Two bosons and an impurity in a one-dimensional trap

Two identical bosons A of mass 1 and an atom B of mass 2 move on a continuous line, each in a harmonic trap with ħ = ω = 1. Pairs repel by gδ(x − x′), with g(AA) = 3 and g(AB) = 10. E is the lowest level of odd parity of the internal motion, without the centre of mass's ½.

Bounds are rounded outwards (lower ones down, upper ones up). Gaps come from the printed numbers.

In mass-scaled coordinates this is a plane oscillator, where a pair of reduced mass μ makes a δ line of strength γ = g√μ: 3√(1/2) = 2.1213 for AA and 10√(2/3) = 8.1650 for AB. Each ordering fills a wedge of angle φ, with cos²φ = (1/2) × (2/3)/1² = 1/3 (54.736°) for AAB and cos²φ = (2/3) × (2/3)/2² = 1/9 (70.529°) for ABA. Free levels are 2, 4, 4, 6, 6, 6, 8, 8, …, and hard cores on all three pairs give 1 + 180°/54.736° in AAB, so 2 ≤ E ≤ 4.289.

In the free state with (1, 0) quanta along and across AA, √π V = 2.1213 + 2 × 8.1650 × 1/3 ≈ 7.565, so first order estimates 2 + 7.565/√π = 6.268, beyond even the hard-core value.

Weinstein weakens each line by letting it act on only n Hermite modes. With G their free resolvent, each negative eigenvalue of 1/γ + G(ε) is a level lifted above ε. Take ε = 3.29 and the mode x exp(−x²/2), which leaves 1.79 for the motion across. On one line G = Γ(−0.645)/2Γ(−0.145) = 0.2546. Between lines whose directions differ by θ, √π G = Σⱼ C(2j, j) 4⁻ʲ cos²ʲ⁻¹θ (cos²θ − 2j sin²θ)/(2j + 2 − ε):
AA and AB, θ = 54.736°: √(1/3) × [−1/1.29 − (1/2)/0.71 − (7/24)/2.71 − (55/432)/4.71 − (175/3456)/6.71 + …], so the whole series gives G = −0.5293
AB and the other AB, θ = 180° − 70.529°: −√(1/9) × [−1/1.29 − (5/6)/0.71 − (31/216)/2.71 − (235/11664)/4.71 − 0.00263/6.71 + …], so G = 0.3774.
On AA and the normalized sum of the AB modes (whose coupling to AA gains √2), 1/γ + G = [[0.4714 + 0.2546, −0.7485], [−0.7485, 0.1225 + 0.2546 + 0.3774]], with eigenvalues −0.0084 and 1.49. Of one free level under 3.29, none can stay, so E ≥ 3.29. At 3.34, [[0.775, −0.761], [−0.761, 0.815]] lifts zero of one, too few.

Rayleigh–Ritz with polynomials in each wedge's polar coordinates gives upper bounds. Gaps are relative to the shift from 2, about 1.43.
n | trial functions | lower | upper | gap | time
1 | 4 | 3.29 | 3.99 | 49% | 70 ms
2 | 12 | 3.427 | 3.449 | 1.5% | 80 ms
4 | 40 | 3.43426 | 3.43494 | 0.048% | 90 ms
8 | 84 | 3.434845 | 3.434931 | 0.0060% | 0.12 s
16 | 180 | 3.434917 | 3.434931 | 0.00098% | 0.20 s
32 | 288 | 3.4349281 | 3.4349303 | 0.00015% | 0.50 s
So 3.4349281 ≤ E ≤ 3.4349303. Eight modes give 2.547 without AA (whose trial ⟨V⟩ is 0.453) and 2.599 without AB (whose trial ⟨V⟩ is 0.107).

The same methods enclose the other low levels of this symmetry.
level | free | bounds (lower at n = 8) | all cores hard
second | 4 | [5.34026, 5.34062] | 1 + 360°/70.529° ≈ 6.104 in ABA
third | 4 | [5.832372, 5.832374] | 3 + 180°/54.736° ≈ 6.289 in AAB
fourth | 6 | [6.565557, 6.565561] | 1 + 360°/54.736° ≈ 7.577 in AAB
fifth | 6 | [7.26842, 7.26938] | 3 + 360°/70.529° ≈ 8.104 in ABA
sixth | 6 | [7.796492, 7.796503] | 5 + 180°/54.736° ≈ 8.289 in AAB

Scaling all couplings:
g(AA), g(AB) | lower at n = 16 | upper
0.3, 1 | 2.3452999 | 2.3453005
1.5, 5 | 3.0387533 | 3.0387618
6, 20 | 3.781649 | 3.781661
30, 100 | 4.1755304 | 4.1755360